Order of two Bloch levels at k = (1/2, −1/2) in an oblique lattice with plane group p2

A particle in the infinite continuum has H = −∇² + V, with

V = −0.4 C₁ + 0.3 C₂
C₁ = cos x
C₂ = cos y

The coordinates are the phases bᵢ·r of the cell's reciprocal basis, so ∇² = ∂x² + 0.5∂x∂y + 1.25∂y², with energies in units of ħ²b₁²/2m. Reciprocal vectors G = (h, j) have integer entries, and |G|² = h² + 0.5hj + 1.25j².

At Bloch vector k = (1/2, −1/2), sector A is odd under (x, y) → (−x, −y). Sector B is even under (−x, −y). Bound their lowest levels, E_A and E_B, and Δ = E_B − E_A.

Bounds are rounded outwards (lower ones down, upper ones up). Percentages and bounds on Δ come from the printed numbers.

Term by term, V ≥ v = −(0.4×1 + 0.3×1) = −0.7.

Sector A has symmetrized waves of kinetic energy 0.4375, 0.6875, 2.1875, …, of which six are needed.

function | kinetic energy t | mean square
f₁ = sin(x/2 − y/2) | 0.4375 | 1/2
f₂ = sin(x/2 + y/2) | 0.6875 | 1/2
f₃ = sin(3x/2 − y/2) | 2.1875 | 1/2
f₄ = sin(x/2 − 3y/2) | 2.6875 | 1/2
f₅ = sin(3x/2 + y/2) | 2.9375 | 1/2
f₆ = sin(x/2 + 3y/2) | 3.4375 | 1/2

C₁f₁ = −(1/2) f₂ + (1/2) f₃
C₂f₁ = (1/2) f₂ + (1/2) f₄
Vf₁ = 0.35 f₂ − 0.2 f₃ + 0.15 f₄
C₁f₂ = −(1/2) f₁ + (1/2) f₅
C₂f₂ = (1/2) f₁ + (1/2) f₆
Vf₂ = 0.35 f₁ − 0.2 f₅ + 0.15 f₆

So f₁ has energy θ = 0.4375, and squared couplings (after normalization) w₂ = 0.35² = 0.1225, w₃ = 0.2² = 0.04 and w₄ = 0.15² = 0.0225. Orthogonal to f₁ and f₂, H ≥ t + v ≥ 2.1875 − 0.7 = 1.4875. So E = 0.153 is a lower bound if the Schur complement of H − E on f₁ and f₂ is nonnegative. Each other function lowers that by at most the product of its couplings over t + v − E, which leaves 1/2 × [[a, b], [b, c]], with
a = 0.2845 − 0.04/1.3345 − 0.0225/1.8345 ≥ 0.2422
c = 0.5345 − 0.04/2.0845 − 0.0225/2.5845 ≥ 0.5066
b = 0.35
As a > 0 and ac ≥ b², E_A ≥ 0.153. From above, f₁ + u f₂ has energy (0.4375 + 0.7 u + 0.6875 u²)/(1 + u²), and u = −0.7 gives E_A ≤ 0.191.

Sector B starts at t = 0.4375, 0.6875, 2.1875, …, of which seven are needed.

function | t | mean square
g₁ = cos(x/2 − y/2) | 0.4375 | 1/2
g₂ = cos(x/2 + y/2) | 0.6875 | 1/2
g₃ = cos(3x/2 − y/2) | 2.1875 | 1/2
g₄ = cos(x/2 − 3y/2) | 2.6875 | 1/2
g₅ = cos(3x/2 + y/2) | 2.9375 | 1/2
g₆ = cos(3x/2 − 3y/2) | 3.9375 | 1/2
g₇ = cos(5x/2 − y/2) | 5.9375 | 1/2

C₁g₁ = (1/2) g₂ + (1/2) g₃
C₂g₁ = (1/2) g₂ + (1/2) g₄
Vg₁ = −0.05 g₂ − 0.2 g₃ + 0.15 g₄
C₁g₃ = (1/2) g₁ + (1/2) g₇
C₂g₃ = (1/2) g₅ + (1/2) g₆
Vg₃ = −0.2 g₁ + 0.15 g₅ + 0.15 g₆ − 0.2 g₇

Here θ = 0.4375, and w₂ = 0.05² = 0.0025, w₃ = 0.2² = 0.04 and w₄ = 0.15² = 0.0225. Keeping g₁ and g₃, with E = −0.019 below 0.6875 − 0.7:
a = 0.4565 − 0.0025/0.0065 − 0.0225/2.0065 ≥ 0.0606
c = 2.2065 − 0.0225/2.2565 − 0.0225/3.2565 − 0.04/5.2565 ≥ 2.182
b = −0.2
As a > 0 and ac ≥ b², E_B ≥ −0.019. From above, g₁ + u g₃ has energy (0.4375 − 0.4 u + 2.1875 u²)/(1 + u²), and u = 0.11 gives E_B ≤ 0.415.

So far −0.21 ≤ Δ ≤ 0.262, which leaves the order open. Now let P project on a sector's n functions of least kinetic energy, listed above or not. Ritz's upper bound ignores the rest. Schur's lower bound keeps the couplings to them, but lowers V to −0.7 among them. Aronszajn's lowers W = V + 0.7 ≥ 0 to WP(PWP)⁻¹PW, and also bounds the second level, which Temple's inequality needs.

sector | n | Ritz (upper) | Schur | Aronszajn | Temple | (upper − best lower)/splitting | time
A | 1 | 0.44 | −0.22 | −0.08 | −0.66 | 223% | 3 ms
A | 3 | 0.178 | 0.158 | 0.160 | 0.123 | 7.7% | 3 ms
A | 7 | 0.16285 | 0.16272 | 0.16273 | 0.16201 | 0.051% | 4 ms
A | 16 | 0.16274036 | 0.16274029 | 0.16274029 | 0.16273948 | 3.0×10⁻⁵% | 4 ms
B | 1 | 0.44 | −0.02 | −0.02 | no bound | 197% | 4 ms
B | 3 | 0.407 | 0.391 | 0.392 | 0.314 | 6.4% | 3 ms
B | 7 | 0.39587 | 0.39574 | 0.39575 | 0.39369 | 0.051% | 4 ms
B | 16 | 0.39576274 | 0.39576267 | 0.39576267 | 0.39576018 | 3.0×10⁻⁵% | 3 ms

Hence 0.23302231 ≤ Δ ≤ 0.23302245, and A is lower. Among all the levels at this k (uncertified), E_A is band 1 and E_B is band 2.

First-order perturbation theory gives Δ = 0, missing the splitting. Second order gives 0.4375 − 0.1225/0.25 − 0.04/1.75 − 0.0225/2.25 ≈ −0.08536 for A, which is provably too low, by about 106% of |Δ|. For B it gives 0.4375 − 0.0025/0.25 − 0.04/1.75 − 0.0225/2.25 ≈ 0.39464, which is provably too low, by about 0.48% of |Δ|.

Against E_A ≈ 0.1627403, at n = 7 the Ritz value, 0.1628408, is 0.0001005 too high and the Schur bound, 0.1627292, is 0.0000111 too low. The omitted part of the state has mean kinetic energy 6.3 and mean potential −0.11 (uncertified), where the bound assumes −0.7. Giving every omitted function the least of their kinetic energies, 5.9375, makes the Schur bound 0.1627203, which multiplies its error by 1.8.